The dipole moment μ_y of HPSe from density matrices under an energy cap

HPSe lies in the yz plane, with z pointing from P to Se and H on the +y side. It has P–H = 1.45 Å, P–Se = 2.09 Å and ∠HPSe = 101°. Ĥ is the Coulomb Hamiltonian of 10 electrons (40 more are frozen) in 8 orbitals: 16a′² 17a′² 18a′² 6a″² 19a′² of Hartree–Fock (RHF) in cc-pVDZ, and the 3 virtual combinations closest to the STO-3G space. Its rounded integrals define a finite-basis problem, not the continuum one. Energies are in mEh, with totals counted from E(RHF) = −2741.115 Eh. The Fock levels are 16a′ −741 (44% on P), 17a′ −515 (44% on P), 18a′ −428 (53% on P), 6a″ −380 (62% on Se), 19a′ −332 (80% on Se), 7a″ 49 (62% on P), 20a′ 295 (56% on P) and 21a′ 392 (54% on P). Percentages are uncertified weights of orbitals on atoms and, below, of vectors in excitations i → a of the RHF determinant (only the largest are listed).

ψ is the lowest of 616 ¹A′ states (in Cs), and A is the dipole moment μ_y, Σqy over all charges q, about the centre of nuclear charge (in D). Operators are projected on these states. Enclose ⟨A⟩ in ψ by semidefinite programs over the 616 elements of the one- and two-electron density matrices, given the electron number N, the spin S and an upper bound U on the energy. Bounds are rounded outwards. Widths are taken from the printed bounds; other table entries, intermediate steps and diagnostics use unrounded values.

The one-electron matrix of A has the rounded eigenvalues −6.78, −2.56, −0.35, 0.1, 0.14, 0.16, 1, 3.07, and the frozen electrons add 4.76. Filling the unrounded ones from either end with 5 pairs gives A₋ = −14.2 ≤ A ≤ A₊ = 13.8. Shell by shell, RHF gives 4.762 (frozen electrons) − 2×1.460 (16a′) − 2×1.358 (17a′) + 2×0.785 (18a′) + 2×0.102 (6a″) − 2×0.110 (19a′) ≈ 0.68. Every state has ⟨O†O⟩ ≥ 0 for O ~ aa (D), a†a† (Q) and a†a (G), and ⟨O†O + OO†⟩ ≥ 0 for aaa (T1). For O ~ a†a that keep its spin and spatial symmetry, the eigenstate ψ also obeys 16 Brillouin equations ⟨[Ĥ, O]⟩ = 0 (B) and, being the lowest, stability, ⟨[O†, [Ĥ, O]]⟩ ≥ 0 (St). So ⟨A⟩ lies between the extremes of A over all density matrices that pass these tests and have ⟨Ĥ⟩ ≤ U; no gap is needed. With U = −64.28, from full CI, verified dual solutions give these intervals, whose widths are in units of 0.0917, the distance from RHF's 0.6798 to the uncertified true 0.5881:
conditions | largest block | seconds | energy ≥ | ⟨A⟩ | width
D and occupations ≤ 2 | 24 | 0.97 | −3409 | [−14.2, 13.8] | 310
DQ | 24 | 1.3 | −275 | [−6.2, 4.7] | 120
DQG | 40 | 3.1 | −72.4 | [−0.5, 1.6] | 23
DQG + B | 40 | 2.9 | −72.4 | [0.36, 0.76] | 4.4
DQG + T1 | 94 | 12 | −68.3 | [−0.2, 1.3] | 16
DQG + T1 + B | 94 | 11 | −68.3 | [0.43, 0.71] | 3.1

B removes 81% of the DQG width. It cannot raise the energy bound, since the relaxed set is closed under orbital rotations. T1 takes the distance from that bound to U from 8.12 to 4.02, for which a square-root law predicts a width of 2.1×√(4.02/8.12) ≈ 1.5; it is 1.5. Keeping occupations between 0 and 2, DQG + B gives [0.33, 0.83] without D, [−0.1, 1.0] without Q and [−4.1, 2.4] without G.

On states of this N and S, with the squares O†O sorted by O's spin, the DQG certificates read, with rounded multipliers, A + 0.5 ⪰ 0.0631(U − Ĥ) + squares, whose mean in ψ includes 50% from singlet G, 24% from triplet G and 17% from singlet Q; and 1.6 − A ⪰ 0.0590(U − Ĥ) + squares, whose mean in ψ includes 56% from singlet G, 25% from triplet G and 10% from singlet Q. DQG's extreme one-electron density matrices (uncertified) differ most in:
element | of A | at the minimum | in ψ | at the maximum
17a′–21a′ | 2.9 | −0.118 | −0.006 | 0.107
19a′–21a′ | 1.35 | −0.095 | −0.019 | 0.048
19a′–20a′ | 0.57 | −0.026 | 0.011 | 0.052
18a′–21a′ | 0.68 | −0.037 | −0.009 | 0.031
The minimum has |⟨[Ĥ, O]⟩| = 190 for the rotation of 17a′ into 21a′, and a violated doublet T1 condition, led by a(17a′) a(18a′) a(21a′). The maximum has |⟨[Ĥ, O]⟩| = 180 for the rotation of 17a′ into 21a′, and a violated doublet T1 condition, led by a(17a′) a(18a′) a(20a′).

Looser caps give these intervals, beside the extremes over genuine states under the same cap:
cap U | all ¹A′ states (uncertified) | DQG | DQG + B | DQG + B + St
none | – | [−14.2, 13.8] | [−10.1, 8.1] | [−6.5, 5.1]
0 (RHF) | [−2.3, 3.2] | [−2.6, 3.4] | [−0.3, 1.3] | [−0.3, 1.3]
−60.7 (CISD) | [−0.1, 1.2] | [−0.7, 1.8] | [0.31, 0.80] | [0.31, 0.80]
−64.28 (full CI) | [0.561, 0.615] | [−0.5, 1.6] | [0.36, 0.76] | [0.36, 0.76]

Under the RHF and CISD caps, DQG + B gives a narrower interval than perfect knowledge of which density matrices belong to states would. With no cap, B and St leave 41% of DQG's interval, and B alone 65%. Every interval contains the RHF value, 0.6798, so the direction of the correlation shift is not decided. ⟨A⟩ is positive, as DQG + B is the first to prove.